A biaxial molecular magnet of spin 33/2 in a field along its medium axis: bounds from sums of squares

A giant spin has the anisotropy D S_z² + E′(S_x² − S_y²), with D = −1 and E′ = −0.3, so that z is its easy axis and y its hard one. The Zeeman field is (30, 0, 0). On the 34 states of S = 33/2, with [S_x, S_y] = iS_z,
H = −0.3 S_x² + 0.3 S_y² − S_z² − 30 S_x.
Bound the lowest eigenvalue E.

Bounds are rounded outwards (lower ones down, upper ones up). Gaps and percentages come from the printed numbers, unless stated otherwise.

A coherent state along the unit vector n has ⟨S_x²⟩ = 264 n_x² + 8.25, so ⟨H⟩ = −79.2 n_x² + 79.2 n_y² − 264 n_z² − 495 n_x − 8.25. At n = (1, 0, 0), E ≤ −582.45. At the unrounded minimum the curvatures of ⟨H⟩/S are 7.600 and 49.20, so harmonic fluctuations would lower its −582.450 by (√49.20 − √7.600)²/4, to −586.981 (uncertified). With m the projection on the unrounded best n, the states m = 31/2 and 29/2 lie 28.4 and 56.9 above m = 33/2, and |⟨33/2|H|29/2⟩| ≈ 14.9. Mixing m ≥ 29/2 gives E ≤ −586.132, m ≥ 25/2 gives E ≤ −586.798, m ≥ 17/2 gives E ≤ −586.923 and m ≥ 1/2 gives E ≤ −586.925.

Berezin–Lieb. H is an integral over coherent-state projectors, which resolve the identity, of a function found by S_x → 17.5 n_x and S_x² → 17.5·18 n_x² − 8.75. So E is at least that function's minimum on the sphere. The function is −94.5 n_x² + 94.5 n_y² − 315 n_z² − 525 n_x + 8.75. Adding 355.95 (n² − 1) and completing squares, E ≥ 8.75 − 355.95 − 262.5²/261.45 ≥ −610.76.

Real squares. Adding 1.18 times the Casimir S_x² + S_y² + S_z² = 288.75 gives H + 340.725 = 0.88 S_x² + 1.48 S_y² + 0.18 S_z² − 30 S_x. Completing each square, E ≥ −340.725 − 15²/0.88 ≥ −596.41. Equality would need the sharp values S_x ≈ 17.0, S_y = 0 and S_z = 0, against ΔS_y ΔS_z ≥ |⟨S_x⟩|/2 ≈ 8.5.

Complex squares are positive too, and bring in the commutators:
A = 0.907 S_x − 14.721, A†A = 0.822649 S_x² − 26.703894 S_x + 216.707841,
B = 0.207 S_z − 0.558 iS_y, B†B = 0.311364 S_y² + 0.042849 S_z² − 0.115506 S_x.
With 1.207 times the Casimir,
H + 348.52125 = 0.907 S_x² + 1.507 S_y² + 0.207 S_z² − 30 S_x = A†A/0.907 + B†B/0.207 + r S_y² − 14.721²/0.907,
where r = 1.507 − 0.558²/0.207 ≈ 0.0028 > 0. So E ≥ −348.52125 − 14.721²/0.907 ≥ −587.45.

Diagonalization gives E ≤ −586.92503, which is about 4.48 below the best coherent state's −582.450. Gaps are shares of that 4.48. The ground state's unrounded moments give ⟨A†A/0.907⟩ ≈ 0.43, ⟨B†B/0.207⟩ ≈ 0.083 and ⟨r S_y²⟩ ≈ 0.0097. The harmonic estimate is too low by 1.2%. The best sums of squares of polynomials of degree d in the spin give these bounds, beside the (uncertified) moments of their dual solutions. Each row has its own certificate, which isn't printed, so d = 1 can beat the rounded squares above.
d | operators | E ≥ | gap | ⟨S_x²⟩ | ⟨S_y²⟩ | ⟨S_z²⟩ | ⟨S_x⟩ | time
1 | 4 | −587.44078 | 12% | 263.80 | 3.01 | 21.94 | 16.24 | 20 ms
2 | 9 | −586.92513 | 0.0022% | 265.95 | 3.44 | 19.36 | 16.29 | 50 ms
exact | – | −586.92504 | – | 265.95 | 3.44 | 19.36 | 16.29 | –

For other spins, with the linear terms multiplied by S/16.5, the energy, that scale and each method's gap are below. The row S = 33/2 uses the figures above, and the others unrounded ones.
S | E ≤ | scale | Berezin–Lieb | real squares | d = 1 | d = 2
4 | −36.16 | 0.878 | 684% | 269% | 45% | ≤0.01%
8 | −140.36 | 2.00 | 584% | 232% | 23% | ≤0.01%
33/2 | −586.92 | 4.48 | 532% | 212% | 12% | 0.0022%
33 | −2327.59 | 9.34 | 506% | 201% | 5.9% | ≤0.01%
66 | −9269.03 | 19.1 | 492% | 195% | 3.0% | ≤0.01%